A strict-correlation bound on the ground state of four electrons hopping on 5 sites of a triangular lattice

A finite lattice model has four spin-½ electrons, at most two per site. Along two unit vectors at 60°, the sites are A (2,0), B (1,1), C (2,1), D (0,2), E (1,2):

    A
   B C
  D E

The gate-screened pair energy 100(1/r − 1/√(r² + 4)) is rounded to w = 55, 20, 15 at squared distances r² = 1, 3, 4. A pair on one site has w = 80. A trap 3r² around B gives the rounded site energies v = A 3, B 0, C 3, D 3, E 3. With n_i counting the particles on site i, the Hamiltonian is Ĥ = T + Σ v_i n_i + W, where W is the total repulsion and T hops with amplitude −t = −20 along the bonds AB, AC, BC, BD, BE, CE, DE. E₀ is its lowest eigenvalue.

Bounds are rounded outwards (lower ones down, upper ones up). Gaps come from the printed numbers.

The pair energies are
   A  B  C  D  E
A 80 55 55 15 20
B    80 55 55 55
C       80 20 55
D          80 55
E             80

Upper bounds. Without hopping, a best configuration (list of occupied sites) is AADE, with repulsion 80 + 15 + 20 + 15 + 20 + 55 = 205 and site energy 12, so E₀ ≤ 217. A trial vector from diagonalizing 100 states of least |S_z| gives E₀ ≤ 118.75, with ⟨n⟩ = A 1.24, B 0.30, C 0.61, D 1.24, E 0.61. Gaps are relative to the 98.25 that hopping gains.

Lower bounds. For any potential u, Ĥ = (T + Σ (v_i + u_i) n_i) + (W − Σ u_i n_i). The first part describes free fermions, and is at least the sum of its lowest filled levels, which are rounded down here. The second is classical, and is at least its minimum over the 45 configurations.
1. Take u = 0. The filled levels sum to −2·56.67 − 2·9.37 = −132.08. The classical minimum is 205, at AADE (tied with ACDD). So E₀ ≥ 72.92 (gap 47%).
2. Take u = −v, which leaves bare hopping. The filled levels sum to −2·58.71 − 2·12.37 = −142.16. The classical minimum is 205 + 12 = 217, at AADE (tied with ACDD). So E₀ ≥ 74.84 (gap 45%).
3. Take the mean field of the trial occupations, Σ_{j≠i} w_ij ⟨n_j⟩ + 40⟨n_i⟩, rounded and shifted: u = (0, 86, 37, 0, 37). The filled levels sum to −2·24.31 − 2·3.32 = −55.26. The classical minimum is 355 − 246 = 109, at BBCE. So E₀ ≥ 53.74 (gap 66%).
4. Maximize over u, which is Kohn–Sham theory with the strictly correlated functional, and round: u = (0, 50, 15, 0, 15). The filled levels sum to −2·37.83 − 2·6.08 = −87.82. The classical minimum is 205 − 15 = 190, at AADE (tied with ABCD, ABDE, ACDD and ACDE). So E₀ ≥ 102.18 (gap 17%).

Before u is rounded, mixtures of the free ground states and of the classical minima share one density, A 1.21, B 0.34, C 0.62, D 1.21, E 0.62 (uncertified). The determinant of the filled levels is itself a trial state, with energy at most 123.5. The gap of 16.57 has two sources: the trial vector lies 3.54 above step 4's sum of levels and 13.03 above its classical minimum. Eight of the vector's likeliest configurations are
configuration | repulsion W | Σu | W − Σu above its minimum | probability
ACDE | 55 + 15 + 20 + 20 + 55 + 55 = 220 | 30 | 0 | 0.173
AADE | 80 + 15 + 20 + 15 + 20 + 55 = 205 | 15 | 0 | 0.159
ACDD | 55 + 15 + 15 + 20 + 20 + 80 = 205 | 15 | 0 | 0.159
AADD | 80 + 15 + 15 + 15 + 15 + 80 = 220 | 0 | 30 | 0.085
ABCD | 55 + 55 + 15 + 55 + 55 + 20 = 255 | 65 | 0 | 0.055
ABDE | 55 + 15 + 20 + 55 + 55 + 55 = 255 | 65 | 0 | 0.055
AABD | 80 + 55 + 15 + 55 + 15 + 55 = 275 | 50 | 35 | 0.034
ABDD | 55 + 15 + 15 + 55 + 55 + 80 = 275 | 50 | 35 | 0.034

Changing the hopping, with u optimized anew and each gap relative to that hopping's gain:
t | E₀ ≥, with u = 0 | E₀ ≥, best u | E₀ ≤ | gap
1 | 206.9 | 213.07 | 216.32 | 478%
3 | 193.4 | 204.29 | 211.51 | 132%
10 | 143.9 | 166.48 | 179.25 | 34%
20 | 72.9 | 102.18 | 118.75 | 17%
30 | 1.8 | 33.76 | 52.72 | 12%
100 | −495.6 | −459.66 | −435.84 | 3.6%